5 fermions (3 up, 2 down) with Coulomb and harmonic forces in 3D

In the 3D continuum (ħ = 1), 5 fermions (3 up, 2 down) have H = Σ pᵢ²/2 + Σ (−1/rᵢⱼ + 2rᵢⱼ²), with 10 pairs. Bound the lowest energy E at zero total momentum.

Final and intermediate bounds are rounded outwards (lower ones down, upper ones up), with their coefficients rounded in the safe direction. Gaps come from the printed numbers.

1. Hall and Post's identity. At zero total momentum Σ pᵢ² = Σ (pᵢ − pⱼ)²/5, so H is 2/5 of a sum over pairs of h = −∇² − 5/(2r) + 5r². Total spin at least 1/2 makes at least 3·5·3/8 + 3/8 = 6 of the 10 pairs triplets on average, and those are odd in r. Odd levels lie higher, so that least number is the worst case.

2. A Coulomb envelope. Positive powers of r are convex in 1/r, so they lie above their tangents, and −∇² − g/r ≥ −g²/(2ℓ + 2)² at angular momentum ℓ.
Touching at r = 0.5, h ≥ −∇² + 3.75 − 3.75/r ≥ 3.75 − 3.75²/4 ≥ 0.234 for even pairs.
Touching at r = 0.87, h ≥ −∇² + 11.3535 − 9.08503/r ≥ 11.3535 − 9.08503²/16 ≥ 6.194 for odd pairs.
So E ≥ 1.6·0.234 + 2.4·6.194 = 15.24.

3. Local energies. If φu > 0 and Q = r(h − ε)(φu)/φ ≥ 0, then h ≥ ε at that angular momentum, by Barta's inequality. The polynomial u is the series solution of Q = 0, cut off and rounded down.
Even pairs are lowest at ℓ = 0.
ε = 1.5, φ = exp(−2r − 0.55r²): Q = −ru″ − (2 − 4r − 2.2r²)u′ + (1.5 − 2.2r − 4.4r² + 3.79r³)u.
Then u = 1 + 0.75r gives Q ≥ 1.92r − 4.4r² + 0.49r³ + 2.84r⁴ ≥ r(r − 0.664)²(4.261 + 2.84r), term by term.
ε = 1.78, φ = exp(−1.9r − 0.89r²): Q = −ru″ − (2 − 3.8r − 3.56r²)u′ + (1.3 − 0.05r − 6.764r² + 1.8316r³)u.
Then u = 1 + 0.65r + 0.5441r² gives Q ≥ 0.0004r + 0.35999r² + 1.2817r³ − 2.4898r⁴ + 0.99657r⁵ ≥ r²(r − 1.348)²(0.19695 + 0.99657r), term by term.
ε = 1.85, φ = exp(−1.9r − 0.89r²): Q = −ru″ − (2 − 3.8r − 3.56r²)u′ + (1.3 − 0.12r − 6.764r² + 1.8316r³)u.
Then u = 1 + 0.65r + 0.5325r² + 0.01760r³ gives Q ≥ 0.00005r² + 1.3860r³ − 2.2255r⁴ + 0.85628r⁵ + 0.032236r⁶ ≥ r³(r − 1.217)²(0.93474 + 0.032236r), term by term.
Odd pairs are lowest at ℓ = 1.
ε = 8.07, φ = r·exp(−1.1r − 0.89r²): Q = −ru″ − (4 − 2.2r − 3.56r²)u′ + (1.9 − 0.38r − 3.916r² + 1.8316r³)u.
Then u = 1 + 0.475r gives Q ≥ 1.567r − 2.406r² − 0.0285r³ + 0.8700r⁴ ≥ r(r − 0.9712)²(1.6613 + 0.8700r), term by term.
ε = 8.15, φ = r·exp(−1.5r − 0.89r²): Q = −ru″ − (4 − 3r − 3.56r²)u′ + (3.5 − 1.5r − 5.34r² + 1.8316r³)u.
Then u = 1 + 0.875r + 0.418r² gives Q ≥ 0.0075r + 0.4335r² − 0.4918r³ − 0.6295r⁴ + 0.7656r⁵ ≥ r²(r − 0.82)²(0.626 + 0.7656r), term by term.
ε = 8.21, φ = r·exp(−1.9r − 0.89r²): Q = −ru″ − (4 − 3.8r − 3.56r²)u′ + (5.1 − 2.92r − 6.764r² + 1.8316r³)u.
Then u = 1 + 1.275r + 0.8427r² + 0.2641r³ gives Q ≥ 0.0005r + 0.00049r² + 1.1044r³ − 1.3154r⁴ − 0.24289r⁵ + 0.48372r⁶ ≥ r³(r − 1.135)²(0.85515 + 0.48372r), term by term.
The first polynomials give E ≥ 1.6·1.5 + 2.4·8.07 ≥ 21.76, and the last E ≥ 1.6·1.85 + 2.4·8.21 ≥ 22.66.

4. A trial state. Fill the unit oscillator's orbitals, labelled by Cartesian quanta: (0,0,0) (1,0,0) (0,1,0) for spin up; (0,0,0) (1,0,0) for spin down. The pair distribution follows from the form factors ⟨a|e^(ik·r)|b⟩, quoted without e^(−x/2), where x = k²/2. Each mode contributes the Laguerre polynomial Lₙ(y) on the diagonal, and the squared modulus (m!/n!)y^(n−m)[Lₘ^(n−m)(y)]² between m < n quanta, with y half the square of that component of k. The squared form factors between different orbitals average to x/3 for (0,0,0)(1,0,0), (0,0,0)(0,1,0); x²/15 for (1,0,0)(0,1,0).
Averaged over directions, the square of the diagonal form factors' sum is 25 − 10x + 19x²/15.
Exchange removes the sum of all squared moduli, 3 + 8x²/15 (spin up) and 2 + x²/5 (spin down).
Halving the rest, Σ⟨e^(ik·rᵢⱼ)⟩ = (10 − 5x + 4x²/15)e^(−x). By Fourier transformation, xʲe^(−x) adds to ⟨rˢ⟩ the Gaussian's value times (−s/2)(1 − s/2)…(j − 1 − s/2).
In Σ⟨1/rᵢⱼ⟩ the powers of x count as 1, 1/2, 3/4 times √(2/π), which gives (10 − 5/2 + 0.2)·√(2/π) ≥ 6.1437.
In Σ⟨rᵢⱼ²⟩ the powers of x count as 1, −1, 0 times 3, which gives (10 + 5)·3 = 45.
No particle can lose a quantum, so the centre of mass is in its ground state, and the relative motion has the oscillator energy 3 + 6 = 9, half of it kinetic.

5. The upper bound. Stretching that state by t gives ⟨H⟩ ≤ 9/(2t²) − 6.1437/t + 90t². At t = 0.43, E ≤ 26.70.

Result: 22.66 ≤ E ≤ 26.70. Relative to the trial state's kinetic energy, (9/2)/0.43² ≈ 24.3, the gaps are 47.2% (Coulomb envelope), 20.3% (first polynomial) and 16.6% (last polynomial). The pair's numerical solution, which guided each ε, would give 22.85 (uncertified).

Second case. 5 fermions (3 up, 2 down) have H = Σ pᵢ²/2 + Σ (−1/rᵢⱼ + 8rᵢⱼ²), with 10 pairs.

1. Hall and Post's identity. At zero total momentum Σ pᵢ² = Σ (pᵢ − pⱼ)²/5, so H is 2/5 of a sum over pairs of h = −∇² − 5/(2r) + 20r². Total spin at least 1/2 makes at least 3·5·3/8 + 3/8 = 6 of the 10 pairs triplets on average, and those are odd in r.

2. A Coulomb envelope.
Touching at r = 0.4, h ≥ −∇² + 9.6 − 5.06/r ≥ 9.6 − 5.06²/4 ≥ 3.199 for even pairs.
Touching at r = 0.63, h ≥ −∇² + 23.814 − 12.50188/r ≥ 23.814 − 12.50188²/16 ≥ 14.045 for odd pairs.
So E ≥ 1.6·3.199 + 2.4·14.045 ≥ 38.82.

3. Local energies.
Even pairs are lowest at ℓ = 0.
ε = 6.4, φ = exp(−1.3r − 1.7r²): Q = −ru″ − (2 − 2.6r − 6.8r²)u′ + (0.1 + 2.11r − 8.84r² + 8.44r³)u.
Then u = 1 + 0.05r gives Q ≥ 2.24r − 8.40r² + 7.99r³ + 0.422r⁴ ≥ 0, as 8.40² ≤ 4·2.24·7.99.
ε = 6.80, φ = exp(−2.4r − 1.7r²): Q = −ru″ − (2 − 4.8r − 6.8r²)u′ + (2.3 − 2.36r − 16.32r² + 8.44r³)u.
Then u = 1 + 1.15r + 0.967r² gives Q ≥ 0.003r + 0.2933r² + 0.5410r³ − 6.076r⁴ + 8.161r⁵ ≥ r²(r − 0.45)²(1.26 + 8.161r), term by term.
ε = 6.85, φ = exp(−2.8r − 1.7r²): Q = −ru″ − (2 − 5.6r − 6.8r²)u′ + (3.1 − 4.49r − 19.04r² + 8.44r³)u.
Then u = 1 + 1.55r + 1.499r² + 0.4980r³ gives Q ≥ 0.001r + 0.0002r² + 2.4940r³ − 7.5358r⁴ + 3.1696r⁵ + 4.2031r⁶ ≥ r³(r − 0.562)²(7.893 + 4.2031r), term by term.
Odd pairs are lowest at ℓ = 1.
ε = 17.8, φ = r·exp(−1.6r − 1.7r²): Q = −ru″ − (4 − 3.2r − 6.8r²)u′ + (3.9 − 3.36r − 10.88r² + 8.44r³)u.
Then u = 1 + 0.975r gives Q ≥ 3.562r − 7.526r² − 2.168r³ + 8.229r⁴ ≥ r(r − 0.647)²(8.480 + 8.229r), term by term.
ε = 18.13, φ = r·exp(−2.8r − 1.7r²): Q = −ru″ − (4 − 5.6r − 6.8r²)u′ + (8.7 − 8.97r − 19.04r² + 8.44r³)u.
Then u = 1 + 2.175r + 2.213r² + 1.126r³ gives Q ≥ 0.0025r + 0.01095r² + 5.9871r³ − 10.909r⁴ − 2.7614r⁵ + 9.5034r⁶ ≥ r³(r − 0.73)²(11.1 + 9.5034r), term by term.
ε = 18.19, φ = r·exp(−3.4r − 1.7r²): Q = −ru″ − (4 − 6.8r − 6.8r²)u′ + (11.1 − 12.75r − 23.12r² + 8.44r³)u.
Then u = 1 + 2.775r + 3.692r² + 2.864r³ + 1.344r⁴ gives Q ≥ 0.0025r + 0.00915r² + 0.0042r³ + 11.446r⁴ − 15.635r⁵ − 6.9012r⁶ + 11.343r⁷ ≥ r⁴(r − 0.911)²(13.76 + 11.343r), term by term.
The first polynomials give E ≥ 1.6·6.4 + 2.4·17.8 = 52.96, and the last E ≥ 1.6·6.85 + 2.4·18.19 ≥ 54.61.

4. A trial state. As in the last case.

5. The upper bound. Stretching that state by t gives ⟨H⟩ ≤ 9/(2t²) − 6.1437/t + 360t². At t = 0.315, E ≤ 61.57.

Result: 54.61 ≤ E ≤ 61.57. Relative to the trial state's kinetic energy, (9/2)/0.315² ≈ 45.4, the gaps are 50.1% (Coulomb envelope), 19.0% (first polynomial) and 15.3% (last polynomial). The pair's numerical solution would give 54.88 (uncertified).